Relaxation rate of a birth–death process with pairwise autocatalysis

A count n = 0, 1, 2, … rises by one at rate b(n) = 6 + 2n + 0.2n(n − 1) (inflow + division + pairwise autocatalysis) and falls by one at rate d(n) = 0.2n(n − 1)(n − 2) + 4n/(n + 2) (three-body loss + Michaelis–Menten removal). Bound the generator's gap Δ, with no cut-off on n.

Bounds are rounded outwards (lower ones down, upper ones up), and the constant B in Hardy's inequality is rounded up. Percentages come from the printed bounds.

For any observable f, the differences f(n+1) − f(n) decay under a tridiagonal matrix whose row n is −d(n), a(n) = b(n) + d(n+1), −b(n+1). Constants drop out, so its lowest level is Δ. A positive trial vector with successive ratios v(n) gives Chen's Barta-type bound Δ ≥ inf κ(n), κ = a(n) − d(n)/v(n−1) − b(n+1)v(n).
With v = 1, κ = (3n⁴ + 10n³ − 17n² − 80n − 20)/[5(n + 2)(n + 3)], and runs −2/3, −26/15, −1.2, 2/3, 3.79, 57/7, …. Its least value is at n = 1, and gives no bound.

From π(n+1)/π(n) = b(n)/d(n+1), the equilibrium π runs 0.0025, 0.011, 0.044, 0.128, 0.226, 0.249, 0.185, 0.098, 0.040, 0.013, 0.0033, …, with median 5. Hardy's inequality gives Δ ≥ 1/(4B), where B is the largest product of a tail's probability and the resistance Σ1/(πb) between it and the median. From the unrounded π, the largest on each side are 0.002457 × 82.18 for n ≤ 0 and 0.3394 × 0.2006 for n ≥ 6. So Δ ≥ 1/(4 × 0.202) ≥ 1.23.

To force κ ≥ x, take p(n) = b(n+1)v(n) from the pivots p(n) = a(n) − x − b(n)d(n)/p(n−1):
n | b | d | a | p at x = 3.56, rounded down | at 3.57, up
0 | 6 | 0 | 22/3 | 3.773 | 3.764
1 | 8 | 4/3 | 10 | 3.612 | 3.597
2 | 10.4 | 2 | 14 | 4.681 | 4.648
3 | 13.2 | 3.6 | 62/3 | 6.954 | 6.873
4 | 16.4 | 112/15 | 1094/35 | 10.08 | 9.871
5 | 20 | 104/7 | 47 | 13.96 | 13.33
6 | 24 | 27 | 622/9 | 19.13 | 16.93
7 | 28.4 | 406/9 | 98.8 | 28.26 | 19.56
8 | 33.2 | 70.4 | 1510/11 | 51 | 14.21
9 | 38.4 | 5724/55 | 2786/15 | – | −99.07
As p(8) ≥ b(9), continue with v = 1. Then κ(9 + j) − 3.56 ≥ (15j⁴ + 590j³ + 8466j² + 51913j + 112532)/[25(j + 11)(j + 12)] ≥ 0, so Δ ≥ 3.56. The pivot −99.07 shows that a finite block has a level at or below 3.57, so Δ ≤ 3.57.

The same two tests, with x optimized:
pivots kept | tail v | Δ ≥ | Δ ≤ | width over the best upper bound | seconds
2 | 1 | none | 5.14 | – | 0.1
3 | 1 | none | 4.32 | – | 0.1
5 | 1 | 1.96 | 3.77 | 51% | 0.1
7 | 1 | 3.499 | 3.606 | 3.0% | 0.1
9 | 1 | 3.5649 | 3.5709 | 0.17% | 0.1
10 | 1 | 3.56704 | 3.56824 | 0.034% | 0.1
12 | 1 | 3.56746 | 3.56750 | 0.0011% | 0.1

So 3.56746 ≤ Δ ≤ 3.56750, a width of 0.0011% of the upper bound. Hardy reaches 34% of that bound. The test function n has ⟨b⟩/Var n ≈ 20.2/2.62, about 2.16 times that bound (uncertified).